Bounds on ground-state correlations in the spinless t–V model on the body-centred cubic lattice at n = 1/2

Spinless fermions move on an infinite three-dimensional lattice. The bond vectors, in the lattice basis, are (1,0,0), (0,1,0), (0,0,1), (1,1,1). Each site has eight bonds.

  H = Σ_bonds [−t T_ij + V q_i q_j],

with T_ij = c†_i c_j + h.c. and q_i = n_i − ½. Here t = 1 and V = 1. There are n = 1/2 fermions per site, and e is the ground-state energy per site. What can be proved about ⟨q(000) q(001)⟩ and ⟨T(000,001)⟩ and about other local means, in any ground state averaged over the translations and point symmetries of H? Sites are named by position, so 100 is the site at (1,0,0).

Bounds and proved ranges are rounded outwards (lower ends down, upper ends up), and a tiny safety margin can shift even round values. Percentages and ratios come from the printed numbers.

Averaging also over the particle–hole symmetry changes none of the means bounded here. The state's expectation values (moments) have the given density, and obey four more kinds of constraint. Minimizing and maximizing a mean over all symmetric moments that do so is a semidefinite program, whose dual certifies the range.

Positivity: ⟨O†O⟩ ≥ 0 for every O on one bond, and for all linear combinations of the following. Operators are taken from windows: those of radius 0 to 2, counted in bonds, around the sites 000 001 011 hold 3, 20 and 63 sites. The largest supplies c_i. That of radius 1 supplies n_i; c†_i c_j; c_i c_j; q_i c_j. Here a pair i, j is a bond. Adjoints are included. Positivity is also imposed for all O on the sites 000 001 011 101 111 112. These involve 170 moments and give e ≥ −1.5010.

Energy: a ground state lies below every trial state. Uncorrelated sites, filled at random, have energy 0. A Hartree–Fock state in a doubled cell (densities that differ by up to 0.82 on equivalent sites) gives e ≤ −1.4403. Separate rods holding 2/3 of the bonds, in matrix-product states of bond dimension 50, give e ≤ −0.9105. So the moments' energy is held below −1.4403.

Stationarity: ⟨[H, O]⟩ = 0 for every number-conserving O. A search among O of low degree gave no independent equations with no new moments.

Stability: the state is a ground state of H − μN for some chemical potential μ, so ⟨O†[H − μN, O]⟩ ≥ 0. This is imposed for linear combinations of one-site operators from the window of radius 1. Particle–hole symmetry allows μ = 0, so they may add or remove particles. For Hermitian O it is the sum rule ⟨[O, [H, O]]⟩ ≥ 0:
  O = q(000) gives 8⟨T(000,001)⟩ ≥ 0.

The table has the proved ranges as constraints are added, and then as some are weakened again.
constraints | ⟨q(000) q(001)⟩ | ⟨T(000,001)⟩ | seconds
single bonds and energy | −0.250 to 0.047 | 0.110 to 1.000 | <0.1
positivity and energy | −0.213 to −0.101 | 0.147 to 0.259 | 2
+ stationarity | −0.213 to −0.101 | 0.147 to 0.259 | 2
+ stability | −0.213 to −0.101 | 0.147 to 0.259 | 2
no energy ceiling | −0.250 to 0.019 | −0.001 to 0.279 | 2
no energy ceiling and no stability | −0.250 to 0.250 | −0.279 to 0.279 | 1
For ⟨q(000) q(001)⟩, stationarity leaves the range as it is. With no ceiling it is 2.4 times as wide, and there stability cuts 46% of the range. For ⟨T(000,001)⟩, stationarity leaves the range as it is. With no ceiling it is 2.5 times as wide, and there stability cuts 50% of the range.

With all constraints, the proved ranges are these, beside uncertified values.
mean | bonds apart | proved range | best trial state
⟨T(000,001)⟩ | 1 | 0.147 to 0.259 | 0.183
⟨q(000) q(001)⟩ | 1 | −0.213 to −0.101 | −0.177
⟨q(001) q(010)⟩ | 2 | 0.079 to 0.209 | 0.169
⟨q(000) q(200)⟩ | 2 | 0.047 to 0.213 | 0.169
⟨q(000) q(011)⟩ | 2 | 0.070 to 0.209 | 0.168

The energy itself is known to 4.2% of the 1.4403 gained over the uncorrelated sites: −1.5010 ≤ e ≤ −1.4403.